Is there a gap in a dipole-conserving chain of thin-torus type?

Each site of an infinite chain has the states |0⟩, |1⟩, |2⟩, and H = Σhᵢ, where hᵢ acts on 3 consecutive sites as P₁ + (1/4)P₂, with orthogonal projectors on
P₁: |020⟩ − |101⟩
P₂: the span of |011⟩, |012⟩, |021⟩, |022⟩, |110⟩, |111⟩, |112⟩, |120⟩, |121⟩, |122⟩, |210⟩, |211⟩, |212⟩, |220⟩, |221⟩, |222⟩
Bound Δ, the infimum of the positive spectrum over all finite defects and domain walls between zero-energy states.

All bounds are rounded outwards (lower ones down, upper ones up). The percentage width comes from the printed bounds.

The moves conserve the count N(1) + 2N(2). Up to period 3, the repeating patterns on which no term acts are 0 and 001.

Upper bounds. H maps a finite defect in such patterns only to other shapes and positions of it, and any positive level among these is at least Δ. A search of thousands of defects for low levels gave these examples:
- …000 2 000… and …000 101 000… form a closed class, which stays in place. On it 2H = [[1,−1], [−1,1]]. Here there is 1 zero mode, and the next level is 1.
- …000 102 000… and …000 1101 000… form a closed class, which stays in place. On it 2H = [[1,−1], [−1,2]]. Here the lowest level is (3 − √5)/4 ≤ 0.1910.
- …000 2002 000…, …000 10102 000…, …000 20101 000… and …000 101101 000… form a closed class, which stays in place. On it 2H = [[2,−1,−1,0], [−1,2,0,−1], [−1,0,2,−1], [0,−1,−1,3]]. Here the lowest level is at most 0.09320, a root of 4x³ − 14x² + 12x − 1.

On 4 sites, h₁+h₂ splits the strings on which it acts into connected classes:
0011 (and 19 more with this spectrum): 1/4
0020 0101 (and 1 more with this spectrum): [[1,−1], [−1,1]]/2, eigenvalues 0, 1
0110 (and 35 more with this spectrum): 1/2
0201 1011 (and 3 more with this spectrum): [[2,−2], [−2,3]]/4, characteristic polynomial 8x² − 10x + 1, eigenvalues (5 − √17)/8, (5 + √17)/8

On 5 sites, h₁+h₂+h₃ has these classes:
00011 (and 27 more with this spectrum): 1/4
00020 00101 (and 4 more with this spectrum): [[1,−1], [−1,1]]/2, eigenvalues 0, 1
00110 (and 71 more with this spectrum): 1/2
00201 01011 (and 3 more with this spectrum): [[2,−2], [−2,3]]/4, characteristic polynomial 8x² − 10x + 1, eigenvalues (5 − √17)/8, (5 + √17)/8
01020 01101 (and 5 more with this spectrum): [[1,−1], [−1,2]]/2, characteristic polynomial 4x² − 6x + 1, eigenvalues (3 − √5)/4, (3 + √5)/4
01110 (and 71 more with this spectrum): 3/4
02001 10020 10101: [[1,0,−1], [0,1,−1], [−1,−1,2]]/2, eigenvalues 0, 1/2, 3/2
02011 10111 (and 7 more with this spectrum): [[3,−2], [−2,4]]/4, characteristic polynomial 4x² − 7x + 2, eigenvalues (7 − √17)/8, (7 + √17)/8
02020 02101 10120: [[2,−1,−1], [−1,2,0], [−1,0,2]]/2, characteristic polynomial (x − 1)(2x² − 4x + 1), eigenvalues (2 − √2)/2, 1, (2 + √2)/2

Lower bounds. Let εₘ be the least nonzero level of m consecutive terms with open ends. Terms more than 2 apart commute, so their products are ≥ 0, and ‖h‖ ≤ 1. Squaring the block and adding its translates, as Knabe did, then gives Δ ≥ (mεₘ − 2²)/(m − 2), which no length below makes positive. More flexibly, a semidefinite program makes Σᵢⱼhᵢhⱼ/(m − |i − j|) − γΣhᵢ/m + Y⊗1 − 1⊗Y ≥ 0 on the block, where Y acts on the excited states of m − 1 terms, within each class of strings that they connect. Over all translates Y cancels and only distant products are missing, so H² ≥ γH and Δ ≥ γ.
m | largest matrix | εₘ ≥ | in the class of | unknowns in Y | γ | seconds
3 | 3 | 0.1096 | 00201 | 70 | fails (≈ −0.21) | 0.1
4 | 4 | 0.0931 | 020020 | 240 | fails (≈ −0.0016) | 0.3
5 | 5 | 0.0931 | 0020020 | 797 | 0.0610 | 9

What mattered at m = 5. Each version of that inequality is limited by a worst block state (uncertified), whose products at distance 0, 1, … add up to about the best γ, in units of its energy. With Y = 0 it has 8, 25, 34, 25, 8% of its energy on successive terms (averaged over degenerate states), whereas Y forces equal shares.
version | % of its energy in the leading parts of h | products by distance | γ
Y = 0 | P₂: 67, P₁: 33 | 0.499, −0.158, −0.489, 0.069, ≈0 | none
no products beyond distance 2 | P₁: 64, P₂: 36 | 0.730, −0.180, −0.699 | none
full | P₂: 58, P₁: 42 | 0.5655, −0.1094, −0.4197, 0.0242, 0.0005 | 0.0610

So 0.0610 ≤ Δ ≤ 0.09320, a width of 35% of the upper bound.